Casimir bounds for Ni₈ as an 8-site fragment of the square lattice

All 8 sites are Ni²⁺ (s = 1). H = Σ J Sᵢ·Sⱼ over 9 bonds (model values, cm⁻¹):
J = 20 on 1–3, 2–3, 2–5, 3–4, 3–6, 4–7, 5–6, 6–7, 6–8
Bound E₀, the lowest of its 6561 energies, by splitting H into solvable pieces.

Bounds are rounded outwards (lower ones down, upper ones up). Gaps, the slack and its shares come from the printed numbers.

If H is a sum of pieces, E₀ is at least the sum of their lowest eigenvalues. S(A) sums the spins on the sites A, so S(A)² = Σ s(s+1) + 2Σ Sᵢ·Sⱼ. Two such spins of sizes a and b, coupled to c (written a ⊗ b → c), have S(A)·S(B) = [c(c+1) − a(a+1) − b(b+1)]/2. Images are under the 4 symmetries generated by (2 4)(5 7) and (1 8)(2 5)(3 6)(4 7).

Minimizing each bond, E₀ ≥ −9×20×1×(1 + 1) = −360. That would need S₃·S(1,2,4,6) = −4×2 = −8, below its minimum −5.

A star is a site with some of its neighbours. A linear program shares the couplings among stars:
  10 S₃·S(1,2,4,6) ≥ −10×1×(4 + 1) = −50; likewise S₆·S(3,5,7,8)
  10 S₃·S(1,2,4) ≥ −10×1×(3 + 1) = −40; likewise S₆·S(5,7,8)
  20 S₂·S₅ ≥ −20×1×(1 + 1) = −40; likewise S₄·S₇
Pairs in several pieces get their full J: 2×10 = 20 on 1–3, 2–3, 3–6 (and pairs equivalent by symmetry). So E₀ ≥ −2×50 − 2×40 − 2×40 = −260. Bicliques such as S(2,6)·S(3,5) gain nothing.

Any state's mean energy bounds E₀ from above. A collinear state with 3, 5, 7, 8 down satisfies every bond and gives −9×20 = −180. In a coupled state Sᵢ acts as gᵢS(A) (projection theorem), with g = 1 at first. Joining A to B adds the energy K times the product S(A)·S(B), where K = Σ J gᵢgⱼ over the bonds between them:
  Align S(1,4,6) to 3: g = 1/3.
  Align S(3,5,8) to 3: g = 1/3.
  S(1,4,6) with S₇, 3 ⊗ 1 → 2: product (6 − 12 − 2)/2 = −4, K = 2×20×(1/3) = 40/3, energy −160/3; g scales by (12 − 4)/6 = 4/3 and −1/3.
  S(1,4,6,7) with S₂, 2 ⊗ 1 → 3: product (12 − 6 − 2)/2 = 2, K = 0, energy 0; g scales by (6 + 2)/12 = 2/3 and 1/3.
  S(1,2,4,6,7) with S(3,5,8), 3 ⊗ 3 → 0: product (0 − 12 − 12)/2 = −12, K = 5×20×(8/27)×(1/3) + 2×20×(1/3)×(1/3) = 1160/81, energy −4640/27.
So E₀ ≤ −160/3 − 4640/27 = −6080/27, with S = 0.

method | certified E₀ | relative gap to −234.95
9 bonds | ≥ −360.00 | 53%
+ 26 stars | ≥ −260.00 | 11%
+ 2 bicliques | ≥ −260.00 | 11%
+ mixtures of S(A)², S(B)², S(A)·S(B) (<0.1 s) | ≥ −260.00 | 11%
SDP, ⟨O†O⟩ ≥ 0 for O linear in the spins (11 moments, <0.1 s) | ≥ −360.01 | 53%
SDP, O quadratic (135 moments, <0.1 s) | ≥ −235.75 | 0.34%
collinear | ≤ −180.00 | 23%
coupled | ≤ −225.18 | 4.2%
diagonalization (blocks ≤ 280, <0.1 s) | −234.96 to −234.95 | 0

Uncertified ⟨Sᵢ·Sⱼ⟩, averaged over images, in the ground state (coupled state in brackets): −1.398 (−1.185) on 1–3, −1.174 (−1.259) on 2–3, −1.588 (−1.333) on 2–5, −1.081 (−1.185) on 3–6. The last split's slack, −234.95 + 260 = 25.05, divides among its pieces by how far their means in that state (from unrounded correlations) exceed their minima:
piece | mean | minimum | share with images
20 S₂·S₅ | −31.76 | −40 | 66%
10 S₃·S(1,2,4) | −37.45 | −40 | 20%
10 S₃·S(1,2,4,6) | −48.26 | −50 | 14%

Diagonalization finds S = 0 for the ground state. It puts other total spins, led by 1, above −229.76, so at least 5.19 cm⁻¹ higher.